Concavity in a coupling for Rydberg atoms with blockade on an open chain of five sites

The bonds ⟨ij⟩ are 1–2, 2–3, 3–4, 4–5. Each atom is 0 or 1 (excited, at energy δ), and bonded atoms are never both excited. Each allowed flip has amplitude −g. Bound the lowest eigenvalue E(δ) over the whole range given, and at its midpoint the ground-state mean O of dH/dδ, which is the number of excited sites.
  (a) g = 1; −1 ≤ δ ≤ 1
  (b) g = 3 on sites 1, 5 and 1 elsewhere; −3 ≤ δ ≤ −1
  (c) g = 1 on sites 2, 4 and 2 elsewhere; −4 ≤ δ ≤ 2

Bounds are rounded outwards (lower ones down, upper ones up). Percentages come from the rounded numbers as printed.

(a) No off-diagonal element is positive, so by Perron–Frobenius some ground state is nonnegative and has every symmetry. Up to the site permutation (1 5)(2 4), the amplitudes (with their weights) are ψ₁ on 00000 (1), ψ₂ on 10000 (2), ψ₃ on 01000 (2), ψ₄ on 00100 (1), ψ₅ on 10100 (2), ψ₆ on 10010 (2), ψ₇ on 10001 (1), ψ₈ on 01010 (1), ψ₉ on 10101 (1). The weight w counts the configurations that share an amplitude. H is symmetric for the squared norm Σ wψ², and ⟨H⟩ = Σ wψ(Hψ)/Σ wψ². On the amplitudes, H acts as
  (Hψ)₁ = −2ψ₂ − 2ψ₃ − ψ₄
  (Hψ)₂ = −ψ₁ + δψ₂ − ψ₅ − ψ₆ − ψ₇
  (Hψ)₃ = −ψ₁ + δψ₃ − ψ₆ − ψ₈
  (Hψ)₄ = −ψ₁ + δψ₄ − 2ψ₅
  (Hψ)₅ = −ψ₂ − ψ₄ + 2δψ₅ − ψ₉
  (Hψ)₆ = −ψ₂ − ψ₃ + 2δψ₆
  (Hψ)₇ = −2ψ₂ + 2δψ₇ − ψ₉
  (Hψ)₈ = −2ψ₃ + 2δψ₈
  (Hψ)₉ = −2ψ₅ − ψ₇ + 3δψ₉

For any positive ψ, the lowest level is a weighted average of the entry-by-entry ratios Hψ/ψ, as the overlap of ψ with that nonnegative ground state shows. So the least ratio is a lower bound (Barta). Barta's bound at the two ends:
  at δ = −1, ψ = (17, 23, 9, 20, 31, 11, 32, 7, 48) gives Hψ = (−84, −114, −44, −99, −153, −54, −158, −32, −238) and E ≥ −119/24 ≥ −4.96
  at δ = 1, ψ = (57, 30, 24, 26, 15, 13, 16, 11, 9) gives Hψ = (−134, −71, −57, −61, −35, −28, −37, −26, −19) and E ≥ −19/8 ≥ −2.38
A minimum of linear functions is concave, so in between E lies above the chord through these bounds: E ≥ −3.67 + 1.29δ.

The trial state (15, 12, 8, 10, 9, 6, 10, 5, 9) gives
  E ≤ [−750 − 960 − 416 − 330 − 558 − 240 − 330 − 80 − 252 + (288 + 128 + 100 + 324 + 144 + 200 + 50 + 243)δ]/(225 + 288 + 128 + 100 + 162 + 72 + 100 + 25 + 81) = (−3916 + 1477δ)/1181,
so −3.670 ≤ E(0) ≤ −3.31. The midpoint's ground state is a trial state at both ends, so E(midpoint ± s) ≤ E(midpoint) ± sO. Thus (−2.38 + 3.31) ≤ O ≤ (−3.31 + 4.96), or 0.930 ≤ O ≤ 1.650. Numerically (uncertified) E(0) ≈ −3.317 and O ≈ 1.242, so the range is 58% of |O|.

(b) Now
  (Hψ)₁ = −6ψ₂ − 2ψ₃ − ψ₄
  (Hψ)₂ = −3ψ₁ + δψ₂ − ψ₅ − ψ₆ − 3ψ₇
  (Hψ)₃ = −ψ₁ + δψ₃ − 3ψ₆ − ψ₈
  (Hψ)₄ = −ψ₁ + δψ₄ − 6ψ₅
  (Hψ)₅ = −ψ₂ − 3ψ₄ + 2δψ₅ − 3ψ₉
  (Hψ)₆ = −ψ₂ − 3ψ₃ + 2δψ₆
  (Hψ)₇ = −6ψ₂ + 2δψ₇ − ψ₉
  (Hψ)₈ = −2ψ₃ + 2δψ₈
  (Hψ)₉ = −6ψ₅ − ψ₇ + 3δψ₉

Barta's bound at the two ends:
  at δ = −3, ψ = (7, 11, 2, 21, 33, 3, 17, 1, 53) gives Hψ = (−91, −141, −23, −268, −431, −35, −221, −10, −692) and E ≥ −431/33 ≥ −13.07
  at δ = −1, ψ = (31, 35, 8, 44, 51, 9, 40, 3, 60) gives Hψ = (−270, −308, −69, −381, −449, −77, −350, −22, −526) and E ≥ −449/51 ≥ −8.81
The chord gives E ≥ −6.68 + 2.13δ.

The trial state (4, 5, 1, 8, 11, 1, 6, 0, 15) gives
  E ≤ [−160 − 420 − 14 − 560 − 1628 − 16 − 270 − 1080 + (50 + 2 + 64 + 484 + 4 + 72 + 675)δ]/(16 + 50 + 2 + 64 + 242 + 2 + 36 + 225) = (−4148 + 1351δ)/637,
so −10.940 ≤ E(−2) ≤ −10.75. The ends then give (−8.81 + 10.75) ≤ O ≤ (−10.75 + 13.07), or 1.940 ≤ O ≤ 2.320. Numerically E(−2) ≈ −10.763 and O ≈ 2.147, so the range is 18% of |O|.

(c) Now
  (Hψ)₁ = −4ψ₂ − 2ψ₃ − 2ψ₄
  (Hψ)₂ = −2ψ₁ + δψ₂ − 2ψ₅ − ψ₆ − 2ψ₇
  (Hψ)₃ = −ψ₁ + δψ₃ − 2ψ₆ − ψ₈
  (Hψ)₄ = −2ψ₁ + δψ₄ − 4ψ₅
  (Hψ)₅ = −2ψ₂ − 2ψ₄ + 2δψ₅ − 2ψ₉
  (Hψ)₆ = −ψ₂ − 2ψ₃ + 2δψ₆
  (Hψ)₇ = −4ψ₂ + 2δψ₇ − 2ψ₉
  (Hψ)₈ = −2ψ₃ + 2δψ₈
  (Hψ)₉ = −4ψ₅ − 2ψ₇ + 3δψ₉

Barta's bound at the two ends:
  at δ = −4, ψ = (4, 9, 1, 9, 21, 2, 21, 1, 50) gives Hψ = (−56, −130, −13, −128, −304, −27, −304, −10, −726) and E ≥ −14.52
  at δ = 2, ψ = (29, 17, 7, 17, 10, 4, 10, 2, 6) gives Hψ = (−116, −68, −25, −64, −40, −15, −40, −6, −24) and E ≥ −4
The chord gives E ≥ −7.508 + 1.753δ, with its left end kept and its slope rounded down.

The trial state (8, 10, 2, 9, 12, 2, 12, 1, 15) gives
  E ≤ [−496 − 1320 − 52 − 576 − 1632 − 56 − 840 − 4 − 1080 + (200 + 8 + 81 + 576 + 16 + 288 + 2 + 675)δ]/(64 + 200 + 8 + 81 + 288 + 8 + 144 + 1 + 225) = (−6056 + 1846δ)/1019,
so −9.261 ≤ E(−1) ≤ −7.75. The ends then give (−4 + 7.75)/3 ≤ O ≤ (−7.75 + 14.52)/3, or 1.250 ≤ O ≤ 2.257. Numerically E(−1) ≈ −7.759 and O ≈ 1.814, so the range is 56% of |O|.